Lower bounds from smaller clusters, for charges (−1, +2, +2, −3) of masses (2, 1, 1, 1) in a plane

Four point charges move in a continuous plane, with H = Σ pᵢ²/2mᵢ + Σᵢ<ⱼ qᵢqⱼ/rᵢⱼ and ħ = 1. Particles 1 to 4 have charges −1, +2, +2, −3 and masses 2, 1, 1, 1. E is the bottom of the spectrum, at zero total momentum, with identical particles symmetric in space. Labels such as 12 name groups of particles. Bound E by splitting H.

Bounds are rounded outwards (lower ones down, upper ones up). Gaps, and percentages of them, come from the printed numbers.

If H is split into pieces, E is at least the sum of their ground energies. An attraction −g/r with kinetic energy νk²/2, where the momentum k is conjugate to the separation, has the ground energy −2g²/ν. An isolated pair has ν = 1/mᵢ + 1/mⱼ:
attracting pairs | g | ν | energy alone
12, 13 | 2 | 1.5 | −16/3
24, 34 | 6 | 2 | −36

Drop the repulsions (14, 23) and divide each particle's kinetic energy equally among its attractions. Rounded down, the pairs get ν₁₂ = ν₁₃ = 0.75; ν₂₄ = ν₃₄ = 1, so E ≥ −2[2 × 4/0.75 + 2 × 36/1] ≥ −165.34. Better, particle 1 gives 0.5 to 12 and 0.5 to 13; 2 gives 0.19 to 12 and 0.81 to 24; 3 gives 0.19 to 13 and 0.81 to 34; 4 gives 0.5 to 24 and 0.5 to 34. Then ν₁₂ = ν₁₃ = 0.44; ν₂₄ = ν₃₄ = 1.31, and E ≥ −2[2 × 4/0.44 + 2 × 36/1.31] ≥ −146.29.

At zero total momentum p₁ can be eliminated, and any combination Σcₙpₙ with cⱼ − cᵢ = 1 (and c₁ = 0) is conjugate to the separation of i and j. A semidefinite program picks
k₁₂ = p₂ + 0.56p₃ + 0.68p₄, ν₁₂ = 0.737
k₁₃ = 0.56p₂ + p₃ + 0.68p₄, ν₁₃ = 0.737
k₂₄ = −0.52p₂ + 0.18p₃ + 0.48p₄, ν₂₄ = 1.749
k₃₄ = 0.18p₂ − 0.52p₃ + 0.48p₄, ν₃₄ = 1.749
To three decimals, Σνk² is 1.498p₂² + 1.498p₃² + 1.488p₄² + 0.996p₂·p₃ + 0.993p₂·p₄ + 0.993p₃·p₄, and twice the kinetic energy is 1.5p₂² + 1.5p₃² + 1.5p₄² + p₂·p₃ + p₂·p₄ + p₃·p₄. Unrounded, the latter minus the former is positive semidefinite. So E ≥ −2[2 × 4/0.737 + 2 × 36/1.749] ≥ −104.05.

A triple can also keep part of a repulsion. Each takes a positive part of the kinetic form, which fixes its three ν (rounded here, with their shares of the isolated values; the rest of each is spent in triples that lack that pair). Its energy is at least inf (hφ)/φ for its Hamiltonian h and any φ > 0 (Barta). Here log φ is a polynomial of 255 terms in compactified distances, and Bernstein expansions verify the infimum. With optimized shares:
124 (and likewise 134): potential −2/r₁₂ − 1.38/r₂₄ + 1.5/r₁₄, with ν₁₂ = 1.0489 (70%), ν₂₄ = 0.5156 (26%), ν₁₄ = 0.2731 (18%). Its pair 12 alone would have −7.627, and the triple is above −9.727.
234: potential −4.62/r₂₄ − 4.62/r₃₄ + 4/r₂₃, with ν₂₄ = 1.477 (74%), ν₃₄ = 1.477 (74%), ν₂₃ = 0.953 (48%). Its pair 24 alone would have −28.90, and the triple is above −35.841.
No attraction goes to 123. So E ≥ −2 × 9.727 − 35.841 ≥ −55.30.

From above, 200 correlated Gaussians give E ≤ −51.74, in ball arithmetic. Relative to that energy:
pieces | E ≥ | gap | seconds
pairs, equal shares | −165.34 | 220% | –
pairs, tuned shares | −146.29 | 183% | –
pairs, mixed momenta | −104.05 | 101% | 0.03
triples | −55.30 | 6.9% | 120
Thus −55.30 ≤ E ≤ −51.74, from the row for triples. Triples close 93% of the gap that pairs leave.

The rest is uncertified. The triples' own trial energies add up to −54.61, so up to about 19% of their gap comes from bounding them, and the rest from the splitting. With the repulsions dropped, the best triples would give about −101. In the Gaussian state the repulsion is 10.3 (14) and 20.1 (23), or 58% of the pairs' gap of 52.31. Each triple's mean in that state exceeds its bound. The last column is the loss, relative to |E|, of the best splitting without that triple and its copies.
triple | mean | excess, over all copies | loss without it
124 (×2) | −8.545 | 2.364 | 30%
234 | −34.658 | 1.183 | 46%

The relaxations' optimal ⟨1/r⟩, beside the Gaussian state's:
pairs | coupling | pairs' optimum | triples' optimum | Gaussians
12, 13 | −2 | 10.9 | 5.6 | 4.19
14 | +3 | dropped | 3.5 | 3.42
23 | +4 | dropped | 4.5 | 5.03
24, 34 | −6 | 13.7 | 9.6 | 9.76